Is there a complete gap above band 1 of an oblique lattice with plane group p1?

An atom in the infinite continuum has H = −∇² + V with

V = 0.6 cos x + 0.4 sin y − 0.4 cos(x − y).

The coordinates are the phases bᵢ·r of the cell's reciprocal basis, so ∇² = ∂x² + 0.5∂x∂y + 1.25∂y², with energies in units of ħ²b₁²/2m. Reciprocal vectors G = (h, j) have integer entries, and |G|² = h² + 0.5hj + 1.25j². Bound Δ = min E₂(k) − max E₁(k), over the whole Brillouin zone of the primitive cell. Γ is the point k = 0.

Bounds are rounded outwards (lower ones down, upper ones up), and squared distances are rounded up. Percentages and bounds on Δ come from the printed numbers, unless marked “before rounding” or “by slope”.

Term by term V ≥ −(0.6×1 + 0.4×1 + 0.4×1) = −1.4, and subdividing the cell proves V ≥ v = −1.22. Treated as separate oscillators (uncertified), the wells give Δ ≈ 1.1.

well at (in units of π) | per primitive cell | V | curvatures κ | quanta √(2κ) | lowest level
(1.12, 1.31) | 1 | −1.22 | 0.595, 0.957 | 1.09, 1.38 | 0.02

Symmetry and time reversal leave 1/2 of the zone, a polygon with corners (5/38, −10/19), (−5/38, 10/19), (23/38, −8/19), (15/38, 8/19) and (15/38, −11/19), where |k|² ≤ 35/76. Plane waves up to a cutoff give upper bounds. On the rest H(k) ≥ d(G) = (|G| − |k|max)² − 1.22. If every d exceeds 0.9, subtracting Σ V|G⟩⟨G|V/(d − 0.9) over them (Schur) gives a lower matrix, whose levels below 0.9 are lower bounds at every k. Where a coarse search puts the edges, the two matrices give:

G² up to | waves | least d | E₁ at (1/2, −1/2) | E₂ at (0, 1/2)
4 | 11 | (√4.25 − 0.679)² − 1.22 ≈ 0.7 | ≤ −0.063, no lower bound | ≤ 0.331, no lower bound
7 | 23 | (√8.75 − 0.679)² − 1.22 ≈ 4.0 | [−0.10298, −0.10215] | [0.31366, 0.31386]
17 | 51 | (√18.25 − 0.679)² − 1.22 ≈ 11.7 | [−0.102623, −0.102622] | [0.313742, 0.313744]

With 51 waves, the symmetry points and corners show that Δ ≤ 0.314 + 0.103 = 0.417:

k | levels for V = 0 | E₁ | E₂
Γ | 0, 1 (×2) | [−0.270, −0.269] | [0.801, 0.802]
(1/2, 0) | 1/4 (×2) | [−0.207, −0.206] | [0.388, 0.389]
(0, 1/2) | 5/16 (×2) | [−0.138, −0.137] | [0.313, 0.314]
(1/2, −1/2) | 7/16 (×2) | [−0.103, −0.102] | [0.386, 0.387]
(5/38, −10/19) | 0.33 (×2) | [−0.133, −0.132] | [0.322, 0.323]
(23/38, −8/19) | 0.46 (×3) | [−0.112, −0.111] | [0.379, 0.380]

In between, use that H(k) − |k|² is affine in k. Cut the domain into six cells and freeze the lowest state of each centre. Its energy is at least E₁ and convex in k, so the corners prove E₁ ≤ 0.048:

corners | top Ritz value there
(0, 0), (−5/38, 10/19), (15/38, 8/19) | −0.176, −0.040, 0.025
(5/38, −10/19), (0, 0), (5/19, −1/19) | 0.004, −0.250, −0.213
(5/38, −10/19), (23/38, −8/19), (5/19, −1/19) | −0.013, −0.011, −0.177
(5/38, −10/19), (23/38, −8/19), (15/38, −11/19) | −0.063, −0.021, −0.097
(5/19, −1/19), (0, 0), (15/38, 8/19) | −0.227, −0.220, 0.048
(5/19, −1/19), (23/38, −8/19), (15/38, 8/19) | −0.200, 0.011, 0.021

For E₂, cut the domain afresh, and in each cell add to the lower matrix a large multiple of the projector on the centre's lowest state. That has rank one, so the least eigenvalue μ is still at most E₂. For any point c, μ − |k − c|² is concave in k, so its least value at the corners bounds the whole cell. With rounded entries this gives E₂ ≥ 0.074:

corners | μ there | c | squared distance to c | least difference
(0, 0), (−5/38, 10/19), (15/38, 8/19) | 0.760, 0.260, 0.325 | (0.07, 0.49) | 0.323, 0.039, 0.101 | 0.221
(5/38, −10/19), (0, 0), (5/19, −1/19) | 0.202, 0.800, 0.522 | (0.13, −0.52) | 0.001, 0.322, 0.322 | 0.200
(5/38, −10/19), (23/38, −8/19), (5/19, −1/19) | 0.243, 0.344, 0.534 | (0.28, −0.49) | 0.027, 0.123, 0.236 | 0.216
(5/38, −10/19), (23/38, −8/19), (15/38, −11/19) | 0.313, 0.366, 0.367 | (0.32, −0.48) | 0.043, 0.095, 0.015 | 0.270
(5/19, −1/19), (0, 0), (15/38, 8/19) | 0.535, 0.763, 0.283 | (0.38, 0.37) | 0.262, 0.386, 0.004 | 0.273
(5/19, −1/19), (23/38, −8/19), (15/38, 8/19) | 0.500, 0.295, 0.285 | (0.5, 0.01) | 0.069, 0.221, 0.201 | 0.074

Conversely, E₁ ≥ −0.1026224 at (1/2, −1/2) and E₂ ≤ 0.3137431 at (0, 1/2), so Δ ≤ 0.4163655. The slack is the distance to that, as a share of its size. Now bisect the worst cell repeatedly, each half keeping its parent's bound if that is better. Here the corner values and distances aren't rounded. For comparison, the last column uses only that √(E + 1.22) has slope at most 1 in k, with at least as many cells.

cells | max E₁ ≤ | min E₂ ≥ | Δ ≥ | slack | time | Δ ≥, by slope
3 + 3 | 0.137 | −0.159 | −0.296 | 171% | 28 ms | −2.658
6 + 6 | 0.048 | 0.080 | 0.032 | 92% | 69 ms | −1.594
24 + 24 | −0.056 | 0.291 | 0.347 | 17% | 0.3 s | −0.407
100 + 100 | −0.10237 | 0.31374 | 0.41611 | 0.061% | 1.3 s | 0.116
400 + 100 | −0.1026221 | 0.3137408 | 0.4163629 | 0.00062% | 2.8 s | 0.323

So 0.4163629 ≤ Δ ≤ 0.4163655, and the gap is complete. Before rounding, the cutoff's uncertainty in the two levels behind the upper bound makes up 14% of this interval. Discarding the cells whose bounds rule them out puts the maximum within 0.0021 of (1/2, −1/2) and the minimum within 0.0041 of (0, 1/2), up to symmetry, so the gap is indirect. The oscillator estimate is about 2.6 times the gap.

The same proof at other depths gives:

V scaled by | max E₁ | min E₂ | Δ
0.25 | [0.352, 0.353] | [0.314, 0.315] | [−0.039, −0.037]
0.5 | [0.219, 0.221] | [0.352, 0.354] | [0.131, 0.135]
0.75 | [0.065, 0.066] | [0.340, 0.341] | [0.274, 0.276]
1 | [−0.1026224, −0.1026221] | [0.3137408, 0.3137431] | [0.4163629, 0.4163655]

The gap opens between 0.25 and 0.5 times this depth.